Young-diagram inequalities for the SU(4) cross-coupled ladder

For each n ∈ ℤ, the sites aₙ and bₙ have four states (colours), P swaps two sites, and

H = Σₙ [2 [P(aₙ, aₙ₊₁) + P(bₙ, bₙ₊₁) + P(aₙ, bₙ₊₁) + P(bₙ, aₙ₊₁)] + 3 P(aₙ, bₙ)].

Bound the ground-state energy per cell, e, in exact rationals.

Bounds are rounded outwards (lower ones down, upper ones up), but values after ≈ are rounded to the nearest. The gap and percentages come from the printed bounds.

Averaged over n, let x = ⟨P(aₙ, aₙ₊₁) + P(bₙ, bₙ₊₁)⟩/2, y = ⟨P(aₙ, bₙ)⟩ and z = ⟨P(aₙ, bₙ₊₁) + P(bₙ, aₙ₊₁)⟩/2, so that e = 4x + 3y + 4z. A block here is two groups of sites, with one coupling inside each and one between them. The sum P(A) of all swaps in a group equals Σ(column − row) over the boxes of its Young diagram, which has at most four rows and is written by row lengths. The swaps across are P(A; B) = P(A ∪ B) − P(A) − P(B), and α⊗β → γ gives the diagrams of A, B and A ∪ B. A block's lowest level, averaged over its images under the lattice's symmetries, is a linear inequality on the means, and a linear program combines these.

Single bonds give x ≥ −1, y ≥ −1 and z ≥ −1, so e ≥ −4 − 3 − 4 = −11. Such blocks of three or four gain nothing in x, y and z alone.

Blocks of five sites:
- P(a₁, b₁, a₃; a₂, b₂) is least for [21]⊗[11] → [2111], at −5 − 0 + 1 = −4, so x + z ≥ −4/3 (the last optimum had −2).
Then e = 4(x + z) + 3y ≥ −16/3 − 3 = −25/3 ≈ −8.3333. An optimal point is x = −2/3, y = −1, z = −2/3.

Blocks of six sites:
- P(a₁, b₁, a₃, b₃; a₂, b₂) is least for [211]⊗[2] → [2211], at −5 + 2 − 1 = −4, tied with [22]⊗[11] → [2211], [22]⊗[2] → [222] and [31]⊗[11] → [3111], so x + z ≥ −1 (was −4/3).
Then e = 4(x + z) + 3y ≥ −4 − 3 = −7. An optimal point is x = −2/3, y = −1, z = −1/3.

All two-group blocks of up to six among seven consecutive sites (ordered a₁, b₁, a₂, …), with 7 unknowns, stay at −7.

From above, take products of antisymmetrized blocks. A swap is −1 inside one, and between blocks its mean is the chance of equal colours. Periods of 1, 2, 3 and 4 cells were searched.
- Single sites, repeated every two cells: give colour 1 to a₁, colour 2 to b₁, colour 3 to a₂ and colour 4 to b₂. Then x = 0, y = 0 and z = 0, so e ≤ 0.
- Pairs, repeated every two cells: antisymmetrize a₁b₁ in colours {1, 2} and a₂b₂ in colours {3, 4}. Then x = 0, y = −1 and z = 0, so e ≤ −3.
- Up to four sites, repeated every two cells: antisymmetrize a₁b₁a₂b₂ in a singlet. Then x = (−2×1 + 2×1/4)/4 = −3/8, y = −1 and z = (−2×1 + 2×1/4)/4 = −3/8, so e ≤ −6.

Numerically, weighted clusters of 8 sites certify e ≥ −7.00001 (1 s), and a matrix-product state of bond dimension 32 certifies e ≤ −6.300 (4 s). The gap between the rational bounds −7 and −6 is 1.00, about 11% of the best upper bound's depth below the infinite-temperature energy of 2.75.

The matrix-product state has x = −0.413, y = −1.000 and z = −0.413 (uncertified).